Anisotropic Rabi model: bounds on ⟨a†a⟩

A doublet (σz = ±1, σ₊ = σ₋† = |↑⟩⟨↓|) couples to an untruncated oscillator a. In units of a's quantum,
H = a†a + 1.5σz + (aσ₊ + a†σ₋) + 0.6(a†σ₊ + aσ₋).
Enclose ⟨a†a⟩ in the lowest of the states that H connects to |0,↓⟩ (no quanta).

Bounds are rounded outwards (lower ones down, upper ones up), and pivots are rounded down. Widths come from the printed numbers.

aσ₊ annihilates |0,↓⟩, and a†σ₊ and a†σ₋ alternately generate |0,↓⟩, |1,↑⟩, |2,↓⟩, |3,↑⟩, |4,↓⟩, …. In this chain d(n) = ⟨n|H|n⟩ and β(n) = ⟨n−1|H|n⟩², counting sites from 0.
|2j,↓⟩: d(2j) = 2j − 1.5, β(2j) = 2j.
|2j+1,↑⟩: d(2j+1) = (2j+1) + 1.5 = 2j + 2.5, β(2j+1) = 0.36(2j+1).
Thus d = −1.5, 2.5, 0.5, 4.5, 2.5, 6.5, 4.5, 8.5, … and β = 0, 0.36, 2, 1.08, 4, 1.8, 6, 2.52, ….

The lowest state is a trial state for H + εa†a, whose lowest level therefore obeys E(ε) ≤ E(0) + ε⟨a†a⟩. So E(0) is needed from above, and E(±ε) from below. The state ψ = (200, −39, 29, −6, 3) has Σψ² = 42407 and Σdψ² = −60000 + 3802.5 + 420.5 + 162 + 22.5 = −55592.5, and the links subtract 2(7800√0.36 + 1131√2 + 174√1.08 + 18√4) ≥ 12992.6, so ⟨H⟩ ≤ (−55592.5 − 12992.6)/42407 ≤ −1.6173. Its own value of a†a, (1521 + 1682 + 108 + 36)/42407 ≈ 0.0789, is no bound.

For ε = 0.05, d(2j) = 2.1j − 1.5 and d(2j+1) = 2.1j + 2.55. For any weight q > 0, a link can lower the energy by at most qψ(n)² + (β/q)ψ(n−1)², by a completed square. So H ≥ diag R, with R(n) = d(n) − q(n) − β(n+1)/q(n+1) and q(0) = 0. The weights q(2j) = 0.8(2j) and q(2j+1) = 0.8(2j+1) give
R(2j) = 2.1j − 1.5 − 0.8(2j) − 0.45 = 0.5j − 1.95,
R(2j+1) = 2.1j + 2.55 − 0.8(2j+1) − 1.25 = 0.5j + 0.5.
Beyond site 4, R(n) ≥ R(6) = −0.45 ≥ x = −1.6138, so there the pivots of H − x, eliminated inwards by p(n) = d(n) − x − β(n+1)/p(n+1), are at least q(n). From q(5) = 4, rounding down:
p(4): 4.3138 − 1.8/4 → 3.8638
p(3): 6.2638 − 4/3.8638 → 5.2285
p(2): 2.2138 − 1.08/5.2285 → 2.0072
p(1): 4.1638 − 2/2.0072 → 3.1673
p(0): 0.1138 − 0.36/3.1673 → 0.0001
All are positive, so E(0.05) ≥ −1.6138.

For ε = −0.05, d(2j) = 1.9j − 1.5 and d(2j+1) = 1.9j + 2.45. The same q gives R(2j) = 0.3j − 1.95 and R(2j+1) = 0.3j + 0.4. Beyond site 4, R(n) ≥ R(6) = −1.05 ≥ x = −1.6218, and from q(5) = 4:
p(4): 3.9218 − 1.8/4 → 3.4718
p(3): 5.9718 − 4/3.4718 → 4.8196
p(2): 2.0218 − 1.08/4.8196 → 1.7977
p(1): 4.0718 − 2/1.7977 → 2.9592
p(0): 0.1218 − 0.36/2.9592 → 0.0001
So E(−0.05) ≥ −1.6218.

Hence ⟨a†a⟩ ≥ (−1.6138 + 1.6173)/0.05 = 0.07 and ⟨a†a⟩ ≤ (−1.6173 + 1.6218)/0.05 = 0.09. With more digits in the energies, and ⟨a†a⟩ ≈ 0.0793 as the scale:
last site kept | ε | lower | upper | width/⟨a†a⟩
2 | ±0.1 | −0.01 | 0.21 | 2.8
2 | ±0.01 | −0.84 | 1.03 | 24
2 | ±0.001 | −9.3 | 9.5 | 237
4 | ±0.1 | 0.069 | 0.093 | 0.30
4 | ±0.01 | 0.068 | 0.091 | 0.29
4 | ±0.001 | −0.02 | 0.18 | 2.5
9 | ±0.1 | 0.070 | 0.092 | 0.28
9 | ±0.01 | 0.0783 | 0.0804 | 0.026
9 | ±0.001 | 0.07918 | 0.07939 | 0.0026

The curvature −E″(0) ≈ 0.20 adds about 0.20|ε| to the width at small ε, while errors in the energies are divided by |ε|. From the row with last site 9 and ε = ±0.001, 0.07918 ≤ ⟨a†a⟩ ≤ 0.07939.